Three lower bounds compared for a quadratic-plus-sextic potential on the half-line

A particle on the half-line x > 0, with ψ(0) = 0, has H = −d²/dx² + V with V = x⁶ + 9x² (ħ²/2m = 1). E₀ is its lowest energy. Bound E₀ by a solvable potential, by a factorization and by Temple's inequality.

Bounds are rounded outwards (lower ones down, upper ones up), and energy variances are rounded up. Gaps, percentages and ratios of misses come from the rounded numbers as printed.

Writing ψ = xf(x) makes f a radial function in 3 dimensions, with ∇²f = f″ + 2f′/x and weight x².

The harmonic potential V₀ = 361x²/36 has levels eₙ = (19/6)(4n + 3). Since
  V − V₀ + 37/90 = x⁶ − 37x²/36 + 37/90 = x²(x² − 1/2)² + (x² − 23/36)² + 19/6480 ≥ 0
min–max gives E₀ ≥ 19/2 − 37/90 = 409/45.

For real W(x), integrating ‖f′ + Wf‖² by parts gives H = A†A + U, with A = d/dx + W and U = V + div W − W², where div W = W′ + 2W/x (it is enough to treat f that vanish near x = 0). As A†A ≥ 0, E₀ ≥ inf U, and a number lies under U if the difference can be written with no negative term. With W = bx³ + ax, U = (1 − b²)x⁶ − 2abx⁴ + (−a² + 5b + 9)x² + 3a, and inf U is largest near a = 3.10 and b = 0.233. For W = x³/5 + 31x/10,
  div W = x² + 93/10 and W² = x⁶/25 + 31x⁴/25 + 961x²/100
  U = 24x⁶/25 − 31x⁴/25 + 39x²/100 + 93/10
  U − 8359/900 = 24x⁶/25 − 31x⁴/25 + 39x²/100 + 11/900 = (x² − 2/3)²(24x²/25 + 11/400) + x⁴/80 ≥ 0
so E₀ ≥ 8359/900 > 9.287.

Let E₁ be the next level. The harmonic potential V₀ = 49x²/4 has levels eₙ = (7/2)(4n + 3). Since
  V − V₀ + 7/3 = x⁶ − 13x²/4 + 7/3 = x²(x² − 1)² + 2(x² − 17/16)² + 29/384 ≥ 0
min–max gives E₁ ≥ 49/2 − 7/3 = 133/6. If E₁ ≥ ρ, then (H − E₀)(H − ρ) ≥ 0, so a state of mean energy η < ρ and variance σ² gives Temple's bounds η − σ²/(ρ − η) ≤ E₀ ≤ η.

For f = φ = e^(−7x²/4), (H − 21/2)f = (x⁶ − 13x²/4)φ. Averaging over the normalized φ², ⟨xⁿ⁺²⟩/⟨xⁿ⟩ = (n + 3)/7, so ⟨x²⟩ = 3/7, ⟨x⁴⟩ = 15/49, ⟨x⁶⟩ = 15/49, ⟨x⁸⟩ = 135/343 and ⟨x¹²⟩ = 19305/16807. Then
  (f, (H − 21/2)f) = ⟨x⁶ − 13x²/4⟩ = 15/49 − 39/28 = −213/196
  ‖(H − 21/2)f‖² = ⟨x¹² − 13x⁸/2 + 169x⁴/16⟩ = 19305/16807 − 1755/686 + 2535/784 = 490425/268912
so η = 21/2 − 213/196 = 1845/196 and σ² = 490425/268912 − (213/196)² < 0.643. Thus E₀ ≥ 1845/196 − 0.643/(133/6 − 1845/196) > 9.362.

So 9.362 ≤ E₀ ≤ 9.414, a gap of 0.55% of the zero-point energy. Numerically (uncertified) E₀ ≈ 9.3870. On the same scale the lower bounds 9.088, 9.287 and 9.362 miss it by 3.2%, 1.1% and 0.27%, and the upper by 0.29%. Here Temple's inequality comes 0.1/0.025 = 4.0 times closer than the factorization.